The third gap of the optical superlattice −2 cos 4x + 4 cos 6x

An atom on the infinite line has H = −d²/dx² + V with V = −2 cos 4x + 4 cos 6x, of period π, in recoil units. Bound the gap between bands 3 and 4.

Bounds are rounded outwards (lower ones down, upper ones up). Percentages, and bounds on the gap for this V, come from the printed numbers.

V is even, so by Floquet theory gap n lies between the levels aₙ and bₙ that grow out of cos nx and sin nx. Here they are a₃ and b₃, of antiperiod π. Adding the amplitudes gives V ≥ v = −6.

a₃ is the second level among cos x, cos 3x, cos 5x, …, where
V cos x = −cos 3x + cos 5x + 2 cos 7x
V cos 3x = −cos x + 2 cos 3x − cos 7x + 2 cos 9x
V cos 5x = cos x − cos 9x + 2 cos 11x
Twice the mean of f(H − E)g, for f and g up to cos 5x, is the matrix

  [1 − E, −1, 1]
  [−1, 11 − E, 0]
  [1, 0, 25 − E]

At E = 11.1 its pivots in Gaussian elimination (exact in sign) are −10.1, −0.000990 and 23.9. As two are negative, min–max gives a₃ < 11.1. On the omitted waves H − E ≥ q² + v − E, where q ≥ 7 is the wave number. So the Schur complement is at least the matrix minus Σ uuᵀ/(q² + v − E), with u each wave's column of couplings. For the lower bound take E = 10.99:

omitted | u | denominator
cos 7x | (2, −1, 0) | 49 − 6 − 10.99 = 32.01
cos 9x | (0, 2, −1) | 81 − 6 − 10.99 = 64.01
cos 11x | (0, 0, 2) | 121 − 6 − 10.99 = 104.01

The entries that change are
(1, 1): −9.99 − 4/32.01 ≈ −10.1149609
(1, 2): −1 + 2/32.01 ≈ −0.9375195
(2, 2): 0.01 − 1/32.01 − 4/64.01 ≈ −0.0837305
(2, 3): 0 + 2/64.01 ≈ 0.0312451
(3, 3): 14.01 − 1/64.01 − 4/104.01 ≈ 13.9559196

The pivots become −10.1, 0.00316 and 12.9. As only one is negative, a₃ ≥ 10.99.

b₃ is the second level among sin x, sin 3x, sin 5x, …, where
V sin x = sin 3x − 3 sin 5x + 2 sin 7x
V sin 3x = sin x − 2 sin 3x − sin 7x + 2 sin 9x
V sin 5x = −3 sin x − sin 9x + 2 sin 11x
Up to sin 5x the matrix is

  [1 − E, 1, −3]
  [1, 7 − E, 0]
  [−3, 0, 25 − E]

At E = 7.16 its pivots are −6.16, 0.00234 and −82.2. As two are negative, b₃ < 7.16. For the lower bound take E = 7.08:

omitted | u | denominator
sin 7x | (2, −1, 0) | 49 − 6 − 7.08 = 35.92
sin 9x | (0, 2, −1) | 81 − 6 − 7.08 = 67.92
sin 11x | (0, 0, 2) | 121 − 6 − 7.08 = 107.92

The entries that change are
(1, 1): −6.08 − 4/35.92 ≈ −6.19136
(1, 2): 1 + 2/35.92 ≈ 1.05568
(2, 2): −0.08 − 1/35.92 − 4/67.92 ≈ −0.16673
(2, 3): 0 + 2/67.92 ≈ 0.02945
(3, 3): 17.92 − 1/67.92 − 4/107.92 ≈ 17.86821

The pivots become −6.19, 0.0133 and 1.81. As only one is negative, b₃ ≥ 7.08.

So 3.83 ≤ a₃ − b₃ ≤ 4.02. With other numbers of waves in each sector:

waves | b₃ | a₃ | uncertainty/gap | time
2 | [7.073, 7.163] | [10.99, 11.10] | 5.1% | 3 ms
3 | [7.081, 7.151] | [10.99, 11.10] | 4.6% | 3 ms
4 | [7.083, 7.140] | [10.999, 11.062] | 3.1% | 3 ms
5 | [7.087545, 7.087591] | [11.004928, 11.005003] | 0.0031% | 2 ms
6 | [7.087546, 7.087582] | [11.004929, 11.004999] | 0.0027% | 3 ms
7 | [7.087547, 7.087561] | [11.004931, 11.004947] | 0.00077% | 3 ms

The gap therefore lies in [3.917370, 3.917400].

Perturbatively, a₃ − b₃ is about twice the amplitude for scattering from wave number −3 to 3. Keeping only forward steps:
−3 → 3: 2
Twice that is about 4.00, which is 1.02 times the true value.

Changing one amplitude:

amplitude of cos 6x | a₃ − b₃
−4 | [−3.92, −3.91]
0 | 0, as the period shortens
2 | [1.95, 1.96]
4 | [3.91, 3.92]
8 | [7.81, 7.82]
12 | [11.6, 11.7]